An infinite trigonal-prismatic (1H) layer of CdBr₂, with a cell of 7.6 bohr and model ions

The sheet has two axes of 7.6 bohr at 120°, and each cell holds Cd at (0, 0, 0) and Br at (1/3, 2/3, 3.25), (1/3, 2/3, −3.25), given as two fractions of those axes and a height z in bohr. The atoms are clamped model ions, with Z = 2, r_c = 1 for Cd, and Z = 7, r_c = 0.8 for Br. They repel as point charges, and attract an electron by −Z[erf(2r/r_c + 2) + erf(2r/r_c − 2)]/2r. Electrons, N = 16 per cell, move in all of three-dimensional space with kinetic energy p²/2 and repulsion 1/r (atomic units). Bound the ground-state energy per cell, e, in the limit of large periodic supercells.

Bounds are rounded outwards (lower ones down, upper ones up). Gaps and percentages come from the printed numbers.

From below. Replace the repulsion by erf(r/s)/r with s = 1.4, which is smaller and has a positive Fourier transform. Its energy then lies above its tangent at any reference charge (Onsager). Neutralize each ion by Gaussian clouds ∝ exp(−r²/w²), with the charges Cd 2 (w = 3.2); Br 7 (w = 1.6). The electrons become independent, and a cloud of charge q adds q erf(r/√(w² + s²))/r to its ion's potential, which makes it short-ranged:

r | 0.4 | 0.8 | 2 | 3 | 4
Cd | 0.42 | −0.080 | −0.42 | −0.15 | −0.053
Br | 2.3 | −0.83 | −0.64 | −0.11 | −0.014

The constants per cell are −N/(s√π) = −6.448 for the electrons' self-energy, −21.256 for the clouds', and 0.732 from the leftover repulsions Σqq′ erfc(d/√(w² + w′² + s²))/d between sites at distance d. They come from these pairs, at unrounded d:

pair | d | number per cell | energy
Cd–Br | 5.460 | 6 | 0.684
Br–Br | 6.500 | 1 | 0.004
Cd–Cd | 7.600 | 3 | 0.037
Br–Br | 7.600 | 6 | 0.002
Cd–Br | 9.358 | 6 | 0.005
others | – | – | 0.0002

Neumann walls can only lower the levels, so cut space at a centred slab of thickness 16. Outside it the potential exceeds −0.0027, so nothing there lies below the Fermi level, −0.168. Each screened ion's potential is negative from the walls on, so adding its mirror images lowers the potential inside and makes it periodic. Those bands are certified with 3019 cosine and plane waves, where a Schur complement for the others costs 0.0093, and on 64 k-points, where concavity in k costs 0.038. With both allowances they sum to at least −5.319, and the occupied ones, with all but the farthest waves' part of that complement, are:

band | parity | near k = 0 | sampled range | electrons | energy
1 | even in z | −0.702 | −0.702 to −0.694 | 2 | −1.393
2 | odd in z | −0.692 | −0.692 to −0.686 | 2 | −1.376
3 | even in z | −0.272 | −0.272 to −0.260 | 2 | −0.530
4 | even in z | −0.180 | −0.233 to −0.180 | 2 | −0.449
5 | odd in z | −0.183 | −0.228 to −0.182 | 2 | −0.422
6 | even in z | −0.180 | −0.223 to −0.180 | 2 | −0.399
7 | odd in z | −0.168 | −0.201 to −0.168 | 2 | −0.368
8 | odd in z | −0.168 | −0.174 to −0.168 | 2 | −0.344
The energies total −5.281. Concavity, the farthest waves and rounding take off another 0.038.

From above. Take Bloch orbitals that vanish on the walls (2868 waves, periodic parts frozen around each of 16 k-points). Confining the electric field to the slab can only raise its energy (Thomson), which bounds the electrostatics by an Ewald sum over mirror images, whose cores only repel. The freezing damps exchange at separation r by no more than a factor 1 − (r/14)², and what lies beyond is negative and dropped.

trial state | kinetic | ions and Hartree ≤ | exchange ≤ | e ≤ | time
unpolarized | 8.855 | −31.186 | −4.969 | −27.30 | 26 s

The lower bound depends on the clouds as follows, each with its own s. The sums list the three constants in the order above, and gaps are relative to the trial state's exchange energy.

clouds | s | constants + bands | e ≥ | gap to −27.30, over 4.969 | time
points (w = 0) | 2.2 | −4.103 − 26.158 + 0.007 − 5.462 | −35.72 | 169% | 28 s
Cd 2 (w = 3.2); Br 7 (w = 1.6) | 1.4 | −6.448 − 21.256 + 0.732 − 5.319 | −32.30 | 101% | 19 s

At fixed clouds, s trades two losses, measured here in the best trial state: the dropped repulsion erfc(r/s)/r, mirror images included, and the energy of the density's fluctuations about its mean.

s | dropped repulsion | fluctuations | constants + bands | e ≥
0.63 | 0.419 | 9.73 | −14.329 − 24.034 + 0.549 − 1.332 | −39.15
0.98 | 1.01 | 5.00 | −9.211 − 22.910 + 0.612 − 2.325 | −33.84
1.4 | 2.02 | 2.73 | −6.448 − 21.256 + 0.732 − 5.319 | −32.30
1.8 | 3.21 | 1.72 | −5.015 − 19.586 + 0.899 − 9.100 | −32.81
2.1 | 4.19 | 1.27 | −4.299 − 18.363 + 1.068 − 12.129 | −33.73

The walls can also be moved in. The spreads are the electrons' uncertified rms z.

slab | potential outside ≥ | e ≥ (Neumann) | spread | e ≤ (Dirichlet) | spread
12 | −0.18 | −32.58 | – | −26.94 | 3.21
14 | −0.025 | −32.33 | 3.35 | −27.25 | 3.29
16 | −0.0027 | −32.30 | 3.32 | −27.30 | 3.32

So −32.30 ≤ e ≤ −27.30, a gap of 0.313 per electron. Per cell it is 101% of the trial exchange energy and 18% of the upper bound's size. Narrowing the slab to 12 costs 0.28 below and 0.36 above. At s = 1.4 the two losses make up 40.4% and 54.6% of the gap, and the band sum's allowances 0.9%, which leaves 4.1% for the rest.